Density-matrix bounds for H₂AlSeH as it twists about Al–Se, (6e, 6o)

The model geometry is Cs, with these bond lengths in Å: Al–Se 2.36; Al–H1, Al–H2 1.59; Se–H3 1.48. Angles: H1–Al–Se 120°, H3–Se–Al 90°. Dihedral: H1–Al–Se–H3 90°. From there the two halves turn rigidly about Al–Se, until the dihedral H1–Al–Se–H3 is θ = 0°, 20°, 40°, 55°, 70°, 80° and 90°. At each point H is the Coulomb Hamiltonian of 6 electrons in the 6 natural orbitals of a singlet CASSCF/def2-SVP solution, with 22 inner orbitals kept full. This finite model is defined by its integrals in double precision, and its lower bounds say nothing about the continuum.

Orbitals at 90° (main atomic weights; outer means beyond the valence shells):
1: mainly s; Se 4s 75%, Al 3p 11%
2: σ(Al–Se); Se 4p 72%, Al 3p 9%
3: σ(Se–H3); Se 4p 57%, H3 1s 38%
4: σ*(Se–H3); H3 1s 44%, Se 4p 41%
5: partly outer
6: outer Se d

E(θ) is H's lowest singlet eigenvalue, in millihartree (mEh) from −2643.153 hartree. The correlation energy will mean its depth below the restricted Hartree–Fock solution of H that is reached from Φ, the closed-shell determinant of these orbitals with most weight in that state. How do the lower bounds hold up along this path, and do MP2 or coupled cluster fall below them?

Energy bounds are rounded outwards (lower ones down, upper ones up), and MP2, CCSD and CCSD(T) energies towards E. The bounds' gaps, and the percentages that follow, come from the printed numbers.

⟨H⟩ is linear in the one- and two-electron density matrices (the moments), so its minimum under conditions that every state obeys is a lower bound, here certified in interval arithmetic. The minimizing moments are called the optimum. With annihilators a, occupations n = a†a and their total N, ⟨B†B⟩ ≥ 0 for any linear combination B of monomials aa (D), a†a† (Q) or a†a (G). For aaa (T1) or a†aa (T2), the three-electron terms cancel in ⟨B†B + BB†⟩ ≥ 0. The moments are spin-invariant, and obey the sum rules ⟨X(N − 6)⟩ = ⟨XS_z⟩ = 0 for X = 1 or a†a.

Full CI gives the trial state Ψ, which is numerically exact, so the gaps below are the lower bounds' own slack.
θ | natural occupations | weight of Φ | correlation energy | E ≤
0° | 2.00 1.98 1.96 0.04 0.02 0.01 | 0.97 | 43.1 | −54.081
20° | 2.00 1.97 1.96 0.04 0.02 0.01 | 0.97 | 43.2 | −52.993
40° | 2.00 1.97 1.96 0.04 0.02 0.01 | 0.97 | 43.3 | −50.164
55° | 2.00 1.97 1.96 0.04 0.02 0.01 | 0.97 | 43.4 | −47.611
70° | 2.00 1.97 1.96 0.04 0.02 0.01 | 0.97 | 43.6 | −45.446
80° | 2.00 1.97 1.96 0.04 0.02 0.01 | 0.97 | 43.6 | −44.541
90° | 2.00 1.97 1.96 0.04 0.02 0.01 | 0.97 | 43.6 | −44.224

Lower bounds, with each gap as a share of the correlation energy:
θ | DQ | DQG | DQG+T1 | DQG+T1+T2
0° | −129.8 (176%) | −61.30 (17%) | −55.156 (2.5%) | −54.162 (0.19%)
20° | −128.9 (176%) | −60.20 (17%) | −54.071 (2.5%) | −53.075 (0.19%)
40° | −126.5 (176%) | −57.36 (17%) | −51.249 (2.5%) | −50.246 (0.19%)
55° | −124.3 (177%) | −54.81 (17%) | −48.705 (2.5%) | −47.694 (0.19%)
70° | −122.5 (177%) | −52.66 (17%) | −46.549 (2.5%) | −45.530 (0.19%)
80° | −121.7 (177%) | −51.76 (17%) | −45.648 (2.5%) | −44.625 (0.19%)
90° | −121.5 (177%) | −51.45 (17%) | −45.333 (2.5%) | −44.308 (0.19%)
mean seconds | 0.1 | 0.2 | 0.4 | 2.3

Next is the DQG optimum, uncertified. An eigenvalue is the least value of a condition's mean square over B with coefficients of norm 1 (– if above −10⁻⁵).
θ | DQG gap | largest difference from Ψ's occupations | T1 eigenvalue | T2 eigenvalue | gap closed by T1
0° | 7.219 | 0.0058 | −0.0062 | −0.0082 | 85%
20° | 7.207 | 0.0058 | −0.0062 | −0.0082 | 85%
40° | 7.196 | 0.0058 | −0.0062 | −0.0082 | 85%
55° | 7.199 | 0.0058 | −0.0063 | −0.0082 | 85%
70° | 7.214 | 0.0059 | −0.0063 | −0.0083 | 85%
80° | 7.219 | 0.0059 | −0.0063 | −0.0083 | 85%
90° | 7.226 | 0.0059 | −0.0064 | −0.0083 | 85%

At 0°, Ψ has the leading weights |222000⟩ 0.967, |220200⟩ 0.012, |211101⟩ 0.0039 (digits are occupations of that point's natural orbitals, in order). The DQG optimum violates T1, for example on orbitals 1 [mainly s], 2 [σ(Al–Se)], 3 [σ(Se–H3)], 5 [partly outer] and 6 [outer Se d]. Take B₁ = a₅↑a₃↑a₁↑ and B₂ = a₆↑a₂↑a₁↑ (braces are anticommutators).
rounded mean of | Ψ | DQG
{B₁†, B₁} = n₁↑n₃↑n₅↑ + (1−n₁↑)(1−n₃↑)(1−n₅↑) = 1 − n₁↑ − n₃↑ − n₅↑ + n₁↑n₃↑ + n₁↑n₅↑ + n₃↑n₅↑ | 0.0046 | 0.0040
{B₂†, B₂} = n₁↑n₂↑n₆↑ + (1−n₁↑)(1−n₂↑)(1−n₆↑) | 0.0014 | 0.0004
{B₁†, B₂} = [n₁↑ + (1−n₁↑)]a†₃↑a†₅↑a₆↑a₂↑ = a†₃↑a†₅↑a₆↑a₂↑ | −0.0020 | −0.0026
In the last column the cross term's size exceeds the Cauchy–Schwarz limit √(0.0040×0.0004) = 0.0013. For B = B₁ + 2B₂, ⟨B†B + BB†⟩ = 0.0040 + 4×0.0004 − 4×0.0026 = −0.0048, against 0.0022 in Ψ. Alone, this 2×2 block, the better of two tried, gives E ≥ −61.09, closing 2.9% of the gap.

At 90°, where the DQG gap is largest in mEh, Ψ has the leading weights |222000⟩ 0.967, |220200⟩ 0.011, |211101⟩ 0.0039. The DQG optimum violates T1, for example on orbitals 1 [mainly s], 2 [σ(Al–Se)], 3 [σ(Se–H3)], 5 [partly outer] and 6 [outer Se d]. Take B₁ = a₅↑a₃↑a₁↑ and B₂ = a₆↑a₂↑a₁↑.
rounded mean of | Ψ | DQG
{B₁†, B₁} = n₁↑n₃↑n₅↑ + (1−n₁↑)(1−n₃↑)(1−n₅↑) = 1 − n₁↑ − n₃↑ − n₅↑ + n₁↑n₃↑ + n₁↑n₅↑ + n₃↑n₅↑ | 0.0047 | 0.0040
{B₂†, B₂} = n₁↑n₂↑n₆↑ + (1−n₁↑)(1−n₂↑)(1−n₆↑) | 0.0014 | 0.0004
{B₁†, B₂} = [n₁↑ + (1−n₁↑)]a†₃↑a†₅↑a₆↑a₂↑ = a†₃↑a†₅↑a₆↑a₂↑ | −0.0020 | −0.0026
In the last column the cross term's size exceeds the Cauchy–Schwarz limit √(0.0040×0.0004) = 0.0013. For B = B₁ + 2B₂, ⟨B†B + BB†⟩ = 0.0040 + 4×0.0004 − 4×0.0026 = −0.0048, against 0.0023 in Ψ. Alone, this 2×2 block gives E ≥ −51.25, closing 2.8% of the gap.

That optimum also violates T2, for example on orbitals 2 [σ(Al–Se)], 3 [σ(Se–H3)], 5 [partly outer] and 6 [outer Se d]. Take B₁ = a†₆↓a₅↑a₃↑ and B₂ = a†₆↓a₆↑a₂↑.
rounded mean of | Ψ | DQG
{B₁†, B₁} = n₃↑n₅↑(1−n₆↓) + (1−n₃↑)(1−n₅↑)n₆↓ = n₆↓ + n₃↑n₅↑ − n₃↑n₆↓ − n₅↑n₆↓ | 0.0063 | 0.0066
{B₂†, B₂} = n₂↑n₆↑(1−n₆↓) + (1−n₂↑)(1−n₆↑)n₆↓ | 0.0018 | 0.0001
{B₁†, B₂} = [(1−n₆↓) + n₆↓]a†₃↑a†₅↑a₆↑a₂↑ = a†₃↑a†₅↑a₆↑a₂↑ | −0.0020 | −0.0026
In the last column the cross term's size exceeds the Cauchy–Schwarz limit √(0.0066×0.0001) = 0.0008. For B = B₁ + 2B₂, ⟨B†B + BB†⟩ = 0.0066 + 4×0.0001 − 4×0.0026 = −0.0034, against 0.0055 in Ψ. Alone, this 2×2 block gives E ≥ −51.39, closing 0.8% of the gap.

MP2, CCSD (iterated from the CISD amplitudes) and CCSD(T) are floating-point values for the same H, on the restricted Hartree–Fock solution that Φ relaxes to.
θ | HOMO–LUMO gap (hartree) | MP2 | CCSD | CCSD(T)
0° | 0.71 | −42.8 | −53.66 | −53.965
20° | 0.71 | −41.7 | −52.57 | −52.877
40° | 0.70 | −38.9 | −49.74 | −50.047
55° | 0.70 | −36.3 | −47.19 | −47.493
70° | 0.70 | −34.1 | −45.02 | −45.327
80° | 0.70 | −33.2 | −44.11 | −44.421
90° | 0.70 | −32.9 | −43.79 | −44.104
All the values shown lie above the upper bounds, and so above E.

One point's lower bound and another's upper bound enclose E(90°) − E(0°), which the trial energies put at 9.857.
conditions | at least | at most | width over that
DQG | −51.45 − (−54.081) = 2.631 | −44.224 − (−61.30) = 17.076 | 147%
DQG+T1 | −45.333 − (−54.081) = 8.748 | −44.224 − (−55.156) = 10.932 | 22%
DQG+T1+T2 | −44.308 − (−54.081) = 9.773 | −44.224 − (−54.162) = 9.938 | 1.7%
DQG+T1 proves that 0° is the lowest of these points in this orbital space, whereas DQG cannot rule out 20°, 40° or 55°.